Is there a gap in a qubit chain with the move 011 ↔ 101?

Each site of an infinite chain has the states |0⟩, |1⟩, and H = Σhᵢ, where hᵢ acts on 3 consecutive sites as P₁ + P₂, with orthogonal projectors on
P₁: |011⟩ − 2|101⟩
P₂: |001⟩
Bound Δ, the infimum of the positive spectrum over all finite defects and domain walls between zero-energy states.

All bounds are rounded outwards (lower ones down, upper ones up). The percentage after “at least” comes from the printed bounds, and is rounded down.

The moves conserve the count N(1). Up to period 3, the repeating patterns on which no term acts are 0 and 1.

Upper bounds. H maps a finite defect in such patterns only to other shapes and positions of it, and any positive level among these is at least Δ (z is the Bloch phase per step, tried at ±1). A search of hundreds of defects for low levels gave these examples:
- …000 11001 000… and …000 101001 000… form a closed class, which stays in place. On it 5H = [[11,−2], [−2,14]]. Here the lowest level is 2.
- …000 1 000… cannot move. On it H = 1.
- …111 0 111… only hops, in steps of 1. On it 5H = 5 − 2z − 2z⁻¹. At z = 1 this is 1/5.

On 4 sites, h₁+h₂ splits the strings on which it acts into connected classes:
0001 (and 2 more with this spectrum): 1
0011 0101: [[6,−2], [−2,4]]/5, characteristic polynomial 5x² − 10x + 4, eigenvalues (5 − √5)/5, (5 + √5)/5
0110 1010: [[1,−2], [−2,4]]/5, eigenvalues 0, 1
0111 1011 1101: [[1,−2,0], [−2,5,−2], [0,−2,4]]/5, eigenvalues 0, 3/5, 7/5

On 5 sites, h₁+h₂+h₃ has these classes:
00001 (and 6 more with this spectrum): 1
00011 00101: [[6,−2], [−2,9]]/5, eigenvalues 1, 2
00110 01010: [[6,−2], [−2,4]]/5, characteristic polynomial 5x² − 10x + 4, eigenvalues (5 − √5)/5, (5 + √5)/5
00111 01011 01101 10011 10101: [[6,−2,0,0,0], [−2,5,−2,0,0], [0,−2,5,0,−2], [0,0,0,6,−2], [0,0,−2,−2,8]]/5, characteristic polynomial (x − 2)(625x⁴ − 2500x³ + 3525x² − 2050x + 404), eigenvalues 0.416, 0.863, 1.14, 1.58, …
01100 10100: [[1,−2], [−2,4]]/5, eigenvalues 0, 1
01110 10110 11010: [[1,−2,0], [−2,5,−2], [0,−2,4]]/5, eigenvalues 0, 3/5, 7/5
01111 10111 11011 11101: [[1,−2,0,0], [−2,5,−2,0], [0,−2,5,−2], [0,0,−2,4]]/5, characteristic polynomial x(x − 1)(25x² − 50x + 17), eigenvalues 0, (5 − 2√2)/5, 1, (5 + 2√2)/5

Lower bounds. Let εₘ be the least nonzero level of m consecutive terms with open ends. Terms more than 2 apart commute, so their products are ≥ 0, and ‖h‖ ≤ 1. Squaring the block and adding its translates, as Knabe did, then gives Δ ≥ (mεₘ − 2²)/(m − 2), which no length below makes positive. A semidefinite program also finds a γ for which H² − γH splits into positive m-term pieces and positive distant products, so Δ ≥ γ.
m | largest matrix | εₘ ≥ | in the class of | unknowns in the program | γ | seconds
3 | 5 | 0.4158 | 00111 | 10 | 0.199999 | 0.06
4 | 9 | 0.3435 | 001111 | – | not run | 0.02
5 | 14 | 0.3019 | 0011111 | – | not run | 0.03
6 | 28 | 0.2759 | 00111111 | – | not run | 0.05
7 | 48 | 0.2586 | 001111111 | – | not run | 0.09
8 | 90 | 0.2467 | 0011111111 | – | not run | 0.1
9 | 165 | 0.2380 | 00111111111 | – | not run | 0.4

A short certificate, checked exactly, is M = (5/12){h₁,h₂} + (7/12){h₂,h₃} + {h₁,h₃} + ΣᵢΣ_P aᵢ(P) Pᵢ ≥ 0, where h = ΣP:
projector | a₁, a₂, a₃ | 1 − Σa
P₁ | 1/6, 2/5, 7/30 | 1/5
P₂ | 1/3, 1/3, 2/15 | 1/5
The anticommutators have total weight 1 at each distance up to 2, as in H², and farther terms commute and have products ≥ 0. So the translates of M add up to at most H² − (1/5)H, and Δ ≥ 1/5. On each class of connected states on which a term acts, M is
00001 (and 3 more with this spectrum): 2/15
00010 (and 2 more with this spectrum): 1/3
00011 00101: [[92,−109], [−109,318]]/150, characteristic polynomial 180x² − 492x + 139, eigenvalues (41 − √986)/30, (41 + √986)/30
00110 01010: [[87,−49], [−49,48]]/150, characteristic polynomial 900x² − 810x + 71, eigenvalues (27 − √445)/60, (27 + √445)/60
00111 01011 01101 10011 10101: [[87,−56,14,0,0], [−56,83,−54,0,24], [14,−54,81,24,−106], [0,0,24,92,−97], [0,24,−106,−97,240]]/150, eigenvalues 0.00994, 0.186, 0.421, 1.00, …
01100 10100: [[1,−2], [−2,4]]/30, eigenvalues 0, 1/6
01110 10110 11010: [[5,−15,10], [−15,52,−44], [10,−44,48]]/150, characteristic polynomial x(1500x² − 1050x + 49), eigenvalues 0, 0.0503, 0.650
01111 10111 11011 11101: [[5,−15,10,0], [−15,52,−51,14], [10,−51,83,−42], [0,14,−42,28]]/150, characteristic polynomial x²(900x² − 1008x + 161), eigenvalues 0 (×2), 0.193, 0.927

The certificate meets the last defect's level, so Δ = 1/5 exactly. The level ε₉ exceeds Δ by at least 19%.